The curvature of the energy in N for the spin-1/2 XXZ model on a graph of six sites and twelve bonds

The bonds ⟨ij⟩ are 1–2, 1–3, 2–3, 2–4, 2–5, 2–6, 3–4, 3–5, 3–6, 4–5, 4–6, 5–6. H = Σ J [Δ SᵢᶻSⱼᶻ − SᵢˣSⱼˣ − SᵢʸSⱼʸ], in the sector whose total Sᶻ is N below its maximum. With E(N) the lowest eigenvalue, is G = E(N + 1) + E(N − 1) − 2E(N) positive?
  (a) N = 2; J = 4; Δ = 1
  (b) N = 2; J = 4; Δ = −2

Bounds are rounded outwards (lower ones down, upper ones up). Percentages come from the rounded numbers as printed.

(a) Take N = 1. No off-diagonal element is positive, so by Perron–Frobenius some ground state is nonnegative and has every symmetry. Up to the site permutations (4 5 6), (2 3) and (4 5), the amplitudes (with their weights) are ψ₁ on ↓↑↑↑↑↑ (1), ψ₂ on ↑↓↑↑↑↑ (2), ψ₃ on ↑↑↑↓↑↑ (3). The weight w counts the configurations that share an amplitude. H is symmetric for the squared norm Σ wψ², and ⟨H⟩ = Σ wψ(Hψ)/Σ wψ². On the amplitudes, H acts as
  (Hψ)₁ = 8ψ₁ − 4ψ₂
  (Hψ)₂ = −2ψ₁ − 6ψ₃
  (Hψ)₃ = −4ψ₂
For any positive ψ, the lowest level is a weighted average of the entry-by-entry ratios Hψ/ψ, as the overlap of ψ with that nonnegative ground state shows. So the least ratio is a lower bound (Barta), while ⟨H⟩ is an upper bound. ψ = (4, 13, 10) gives Hψ = (−20, −68, −52), with ratios of about −5, −5.23, −5.2. The least gives E(1) ≥ −68/13 ≥ −5.2308, and ⟨H⟩ = (−80 − 1768 − 1560)/(16 + 338 + 300) = −568/109 ≤ −5.2110.

Take N = 2. The amplitudes (with their weights) are ψ₁ on ↓↓↑↑↑↑ (2), ψ₂ on ↓↑↑↓↑↑ (3), ψ₃ on ↑↓↓↑↑↑ (1), ψ₄ on ↑↓↑↓↑↑ (6), ψ₅ on ↑↑↑↓↓↑ (3). Now
  (Hψ)₁ = −6ψ₂ − 2ψ₃
  (Hψ)₂ = −4ψ₁ − 4ψ₂ − 4ψ₄
  (Hψ)₃ = −4ψ₁ − 4ψ₃ − 12ψ₄
  (Hψ)₄ = −2ψ₂ − 2ψ₃ − 8ψ₄ − 4ψ₅
  (Hψ)₅ = −8ψ₄ − 4ψ₅
ψ = (10, 13, 31, 24, 18) gives Hψ = (−140, −188, −452, −352, −264), with ratios of about −14, −14.46, −14.58, −14.67, −14.67. The least gives E(2) ≥ −44/3 ≥ −14.6667, and ⟨H⟩ = (−2800 − 7332 − 14012 − 50688 − 14256)/(200 + 507 + 961 + 3456 + 972) = −1856/127 ≤ −14.6141.

Take N = 3. The amplitudes (with their weights) are ψ₁ on ↓↓↓↑↑↑ (1), ψ₂ on ↓↓↑↓↑↑ (6), ψ₃ on ↓↑↑↓↓↑ (3), ψ₄ on ↑↓↓↓↑↑ (3), ψ₅ on ↑↓↑↓↓↑ (6), ψ₆ on ↑↑↑↓↓↓ (1). Now
  (Hψ)₁ = −12ψ₂
  (Hψ)₂ = −2ψ₁ − 8ψ₂ − 4ψ₃ − 2ψ₄
  (Hψ)₃ = −8ψ₂ − 8ψ₃ − 4ψ₅
  (Hψ)₄ = −4ψ₂ − 8ψ₄ − 8ψ₅
  (Hψ)₅ = −2ψ₃ − 4ψ₄ − 8ψ₅ − 2ψ₆
  (Hψ)₆ = −12ψ₅
ψ = (7, 10, 13, 13, 10, 7) gives Hψ = (−120, −172, −224, −224, −172, −120), with ratios of about −17.14, −17.2, −17.23, −17.23, −17.2, −17.14. The least gives E(3) ≥ −224/13 ≥ −17.2308, and ⟨H⟩ = (−840 − 10320 − 8736 − 8736 − 10320 − 840)/(49 + 600 + 507 + 507 + 600 + 49) = −4974/289 ≤ −17.2110.

Hence G ≥ −17.2308 − 5.2308 − 2·(−14.6141) = 6.7666 and G ≤ −17.211 − 5.211 − 2·(−14.6667) = 6.9114, a range of 2.1% of the uncertified numerical value 6.810. So G > 0, and at any chemical potential μ strictly between −9.3833 and −2.6167, E − μN is lower at N = 2 than at 1 or 3.

(b) Take N = 1. Up to the site permutations (4 5 6), (2 3) and (4 5), the amplitudes (with their weights) are ψ₁ on ↓↑↑↑↑↑ (1), ψ₂ on ↑↓↑↑↑↑ (2), ψ₃ on ↑↑↑↓↑↑ (3). Now
  (Hψ)₁ = −16ψ₁ − 4ψ₂
  (Hψ)₂ = −2ψ₁ − 6ψ₂ − 6ψ₃
  (Hψ)₃ = −4ψ₂ − 12ψ₃
ψ = (29, 9, 7) gives Hψ = (−500, −154, −120), with ratios of about −17.24, −17.11, −17.14. The least gives E(1) ≥ −500/29 ≥ −17.2414, and ⟨H⟩ = (−14500 − 2772 − 2520)/(841 + 162 + 147) = −9896/575 ≤ −17.2104.

Take N = 2. The amplitudes (with their weights) are ψ₁ on ↓↓↑↑↑↑ (2), ψ₂ on ↓↑↑↓↑↑ (3), ψ₃ on ↑↓↓↑↑↑ (1), ψ₄ on ↑↓↑↓↑↑ (6), ψ₅ on ↑↑↑↓↓↑ (3). Now
  (Hψ)₁ = −6ψ₁ − 6ψ₂ − 2ψ₃
  (Hψ)₂ = −4ψ₁ − 4ψ₂ − 4ψ₄
  (Hψ)₃ = −4ψ₁ + 8ψ₃ − 12ψ₄
  (Hψ)₄ = −2ψ₂ − 2ψ₃ − 2ψ₄ − 4ψ₅
  (Hψ)₅ = −8ψ₄ − 4ψ₅
ψ = (40, 31, 20, 19, 20) gives Hψ = (−466, −360, −228, −220, −232), with ratios of about −11.65, −11.61, −11.4, −11.58, −11.6. The least gives E(2) ≥ −11.65, and ⟨H⟩ = (−37280 − 33480 − 4560 − 25080 − 13920)/(3200 + 2883 + 400 + 2166 + 1200) ≤ −11.6072.

Take N = 3. The amplitudes (with their weights) are ψ₁ on ↓↓↓↑↑↑ (1), ψ₂ on ↓↓↑↓↑↑ (6), ψ₃ on ↓↑↑↓↓↑ (3), ψ₄ on ↑↓↓↓↑↑ (3), ψ₅ on ↑↓↑↓↓↑ (6), ψ₆ on ↑↑↑↓↓↓ (1). Now
  (Hψ)₁ = −12ψ₂
  (Hψ)₂ = −2ψ₁ − 2ψ₂ − 4ψ₃ − 2ψ₄
  (Hψ)₃ = −8ψ₂ + 4ψ₃ − 4ψ₅
  (Hψ)₄ = −4ψ₂ + 4ψ₄ − 8ψ₅
  (Hψ)₅ = −2ψ₃ − 4ψ₄ − 2ψ₅ − 2ψ₆
  (Hψ)₆ = −12ψ₅
ψ = (10, 8, 7, 7, 8, 10) gives Hψ = (−96, −78, −68, −68, −78, −96), with ratios of about −9.6, −9.75, −9.71, −9.71, −9.75, −9.6. The least gives E(3) ≥ −39/4 = −9.75, and ⟨H⟩ = (−960 − 3744 − 1428 − 1428 − 3744 − 960)/(100 + 384 + 147 + 147 + 384 + 100) = −6132/631 ≤ −9.7179.

Hence G ≥ −9.75 − 17.2414 − 2·(−11.6072) = −3.777 and G ≤ −9.7179 − 17.2104 − 2·(−11.65) = −3.6283, a range of 4.0% of the numerical value −3.714. So G < 0, and N = 2 minimizes E − μN at no chemical potential μ.